The lowest σ level of BLi⁷⁺ at R = 0.26, by local energies

In atomic units and in the 3D continuum, one electron has h = −∇²/2 − 5/r₁ − 3/r₂, with the two centres fixed 0.26 apart. Bound its lowest energy E.

Final and intermediate bounds are rounded outwards (lower ones down, upper ones up), with their coefficients and those of P rounded in the safe direction. Gaps come from the printed bounds.

1. The united atom. Giving the centres 5/8 and 3/8 of the kinetic energy makes h an average of two atoms of charge 8: E ≥ −8²/2 = −32.

2. Separation. Put ξ = (r₁ + r₂)/0.26, η = (r₂ − r₁)/0.26, x = (1 − η)/2 and ψ = (ξ + c)^σ·e^(βη − pξ)P(x), with σ = 2.08/(2p) − 1. Then hψ/ψ + 2p²/0.26² = (GP/P − f)/(2r₁r₂), where y = 1/(ξ + c),
f = σ[2pc + σ + 1 − 2(p(c² − 1) + cσ)y + (σ − 1)(c² − 1)y²] and GP = x(1 − x)(4(p² − β²)P + 4βP′ − P″) + (1 − 2x)((2β − 0.52)P − P′).
By Barta's inequality, P > 0 and GP ≥ P·max f prove that h is at least −2p²/R², with R the distance between the centres. P comes from the power series, and a polynomial is nonnegative on [0, 1] if its coefficients' running sums are.
At p = 0.908, σ = 2.08/1.816 − 1 ≈ 0.14537, and c = 0.94 gives f ≤ 0.4147 − 0.0090y + 0.0145y² ≤ 0.4147 for 0 < y ≤ 1/1.94.
With β = 0.3, P = 1 − 0.34x + 0.45x² has GP − 0.4147P = 0.0053 + 0.003654x + 0.15505796x² + 1.16890624x³ − 1.3220352x⁴, with running sums 0.0053, 0.008954, 0.16401196, 1.3329182, 0.010883.
So E ≥ −2·0.908²/0.26² ≥ −24.3925.
At p = 0.895, σ = 2.08/1.79 − 1 ≈ 0.16201, and c = 0.93 gives f ≤ 0.4580 − 0.0096y + 0.0184y² ≤ 0.458 for 0 < y ≤ 1/1.93.
With β = 0.3, P = 1 − 0.378x + 0.404x² − 0.019x³ + 0.056x⁴ has GP − 0.458P = 0.001384x + 0.0067982x² + 0.0046282x³ + 0.2360177x⁴ − 0.0644525x⁵ − 0.1592696x⁶, with running sums 0, 0.001384, 0.0081822, 0.0128104, 0.2488281, 0.1843756, 0.025106.
So E ≥ −2·0.895²/0.26² ≥ −23.6990.
At p = 0.893, σ = 2.08/1.786 − 1 ≈ 0.16461, and c = 0.9286 gives f ≤ 0.46472 − 0.00984y + 0.01894y² ≤ 0.46472 for 0 < y ≤ 1/1.9286.
With β = 0.3, P = 1 − 0.3848x + 0.3966x² − 0.0241x³ + 0.0518x⁴ + 0.0066x⁵ has GP − 0.46472P = 0.00008 + 0.000076256x + 0.0003865472x² + 0.0004183464x³ − 0.0001676732x⁴ + 0.1929143644x⁵ − 0.1685627792x⁶ − 0.0186766536x⁷, with running sums 0.00008, 0.000156256, 0.0005428032, 0.0009611496, 0.0007934764, 0.1937078408, 0.0251450616, 0.006468408.
So E ≥ −2·0.893²/0.26² ≥ −23.5932.
At p = 0.8922, σ = 2.08/1.7844 − 1 ≈ 0.16566, and c = 0.928 gives f ≤ 0.46742 − 0.00989y + 0.01919y² ≤ 0.46746 for 0 < y ≤ 1/1.928.
With β = 0.2, P = 1 − 0.5875x + 0.491x² − 0.1143x³ + 0.0634x⁴ − 0.006x⁵ + 0.0041x⁶ has GP − 0.46746P = 0.00004 + 0.00021611x + 0.000124806x² + 0.00054058176x³ + 0.000045378192x⁴ + 0.001640373072x⁵ + 0.002160028816x⁶ + 0.011847241936x⁷ − 0.012398741776x⁸, with running sums 0.00004, 0.00025611, 0.000380916, 0.00092149776, 0.000966875952, 0.002607249024, 0.00476727784, 0.016614519776, 0.004215778.
So E ≥ −2·0.8922²/0.26² ≥ −23.5510.

3. A trial state. Take e^(−0.84ξ)Y with Y = 1 + 0.3η + 0.2η². The volume element is (ξ² − η²)dξ dη. So for charges Z₁ and Z₂ and a decay rate w in ξ, ⟨h⟩ = 2⟨w²(ξ² − 1) + (1 − η²)Y′²/Y² − R(Z₁ + Z₂)ξ − R(Z₁ − Z₂)η⟩/(R²⟨ξ² − η²⟩), with separate averages over ξ and η. The weight e^(−1.68ξ) on ξ > 1 gives ⟨ξ⟩ = 67/42 and ⟨ξ²⟩ = 2557/882. Also
Y² = 1 + 0.6η + 0.49η² + 0.12η³ + 0.04η⁴ and (1 − η²)Y′² = 0.09 + 0.24η + 0.07η² − 0.24η³ − 0.16η⁴.
The weight Y² has mean 1757/1500 on |η| < 1, and gives ⟨η⟩ = 48/251, ⟨η²⟩ = 4589/12299 and ⟨(1 − η²)Y′²/Y²⟩ = 122/1757. So
⟨h⟩ ≈ 2(0.84²·1.899093 + 0.06943654 − 2.08·1.595238 − 0.52·0.1912351)/(0.26²(2.899093 − 0.3731198)), and ⟨h⟩ ≤ −23.5201.

Result: −23.5510 ≤ E ≤ −23.5201. Relative to the trial state's total binding, 23.5201, the gaps are 36.1% (united atom), 3.7% (P of degree 2), 0.76% (P of degree 4), 0.31% (P of degree 5) and 0.13% (P of degree 6). Numerical separation gives −23.5321 (uncertified), 0.0189 above the lower bound and 0.012 below the upper. At p = 0.8922, the best functions of ξ and η would have max f ≈ 0.466711 and min GP/P ≈ 0.468325 (uncertified), where the proof has 0.46746 for both.
With the centres' own energy 15/0.26, the total lies between 34.1413 and 34.1723, at least 46.6413 above the separated limit −25/2.

Second case. One electron has h = −∇²/2 − 5/r₁ − 3/r₂, with the two centres fixed 0.44 apart.

1. The united atom. As in the last case.

2. Separation. Put ξ = (r₁ + r₂)/0.44, η = (r₂ − r₁)/0.44, x = (1 − η)/2 and ψ = (ξ + c)^σ·e^(βη − pξ)P(x), with σ = 3.52/(2p) − 1. Then hψ/ψ + 2p²/0.44² = (GP/P − f)/(2r₁r₂), where y = 1/(ξ + c),
f = σ[2pc + σ + 1 − 2(p(c² − 1) + cσ)y + (σ − 1)(c² − 1)y²] and GP = x(1 − x)(4(p² − β²)P + 4βP′ − P″) + (1 − 2x)((2β − 0.88)P − P′).
At p = 1.46, σ = 3.52/2.92 − 1 ≈ 0.20548, and c = 0.9 gives f ≤ 0.788 + 0.039y + 0.032y² ≤ 0.818 for 0 < y ≤ 1/1.9.
With β = 0.5, P = 1 − 0.7x + 1.2x² has GP − 0.818P = 0.002 + 0.175x − 0.06448x² + 9.21216x³ − 9.03168x⁴, with running sums 0.002, 0.177, 0.11252, 9.32468, 0.293.
So E ≥ −2·1.46²/0.44² = −5329/242 ≥ −22.0207.
At p = 1.392, σ = 3.52/2.784 − 1 ≈ 0.26437, and c = 0.92 gives f ≤ 1.0114 − 0.0155y + 0.0299y² ≤ 1.0115 for 0 < y ≤ 1/1.92.
With β = 0.5, P = 1 − 0.892x + 0.934x² − 0.252x³ + 0.253x⁴ has GP − 1.0115P = 0.0005 + 0.001874x + 0.001177848x² + 0.007195856x³ + 0.424652484x⁴ + 1.32436128x⁵ − 1.707915968x⁶, with running sums 0.0005, 0.002374, 0.003551848, 0.010747704, 0.435400188, 1.759761468, 0.0518455.
So E ≥ −2·1.392²/0.44² ≥ −20.0172.
At p = 1.3852, σ = 3.52/2.7704 − 1 ≈ 0.27057, and c = 0.9178 gives f ≤ 1.03177 − 0.01621y + 0.03112y² ≤ 1.03178 for 0 < y ≤ 1/1.9178.
With β = 0.5, P = 1 − 0.912x + 0.904x² − 0.278x³ + 0.221x⁴ − 0.007x⁵ + 0.034x⁶ has GP − 1.03178P = 0.00022 + 0.00265952x − 0.00219121792x² + 0.00252578656x³ + 0.00622931888x⁴ + 0.01222542384x⁵ + 0.35475299552x⁶ − 0.14248023744x⁷ − 0.22695394944x⁸, with running sums 0.00022, 0.00287952, 0.00068830208, 0.00321408864, 0.00944340752, 0.02166883136, 0.37642182688, 0.23394158944, 0.00698764.
So E ≥ −2·1.3852²/0.44² ≥ −19.8221.

3. A trial state. Take e^(−1.28ξ)Y with Y = 1 + 0.6η + 0.5η² + 0.1η³. The weight e^(−2.56ξ) on ξ > 1 gives ⟨ξ⟩ = 89/64 and ⟨ξ²⟩ = 4273/2048. Also
Y² = 1 + 1.2η + 1.36η² + 0.8η³ + 0.37η⁴ + 0.1η⁵ + 0.01η⁶ and (1 − η²)Y′² = 0.36 + 1.2η + η² − 0.6η³ − 1.27η⁴ − 0.6η⁵ − 0.09η⁶.
The weight Y² has mean 4013/2625 on |η| < 1, and gives ⟨η⟩ = 3015/8026, ⟨η²⟩ = 5192/12039 and ⟨(1 − η²)Y′²/Y²⟩ = 2239/8026. So
⟨h⟩ ≈ 2(1.28²·1.086426 + 0.2789684 − 3.52·1.390625 − 0.88·0.3756541)/(0.44²(2.086426 − 0.4312651)), and ⟨h⟩ ≤ −19.7641.

Result: −19.8221 ≤ E ≤ −19.7641. Relative to the trial state's total binding, 19.7641, the gaps are 61.9% (united atom), 11.4% (P of degree 2), 1.3% (P of degree 4) and 0.29% (P of degree 6). Numerical separation gives −19.7709 (uncertified). At p = 1.3852, the best functions of ξ and η would have max f ≈ 1.030806 and min GP/P ≈ 1.038998 (uncertified), where the proof has 1.03178 for both.
With the centres' own energy 15/0.44, the total lies between 14.2688 and 14.3269, at least 26.7688 above the separated limit −25/2.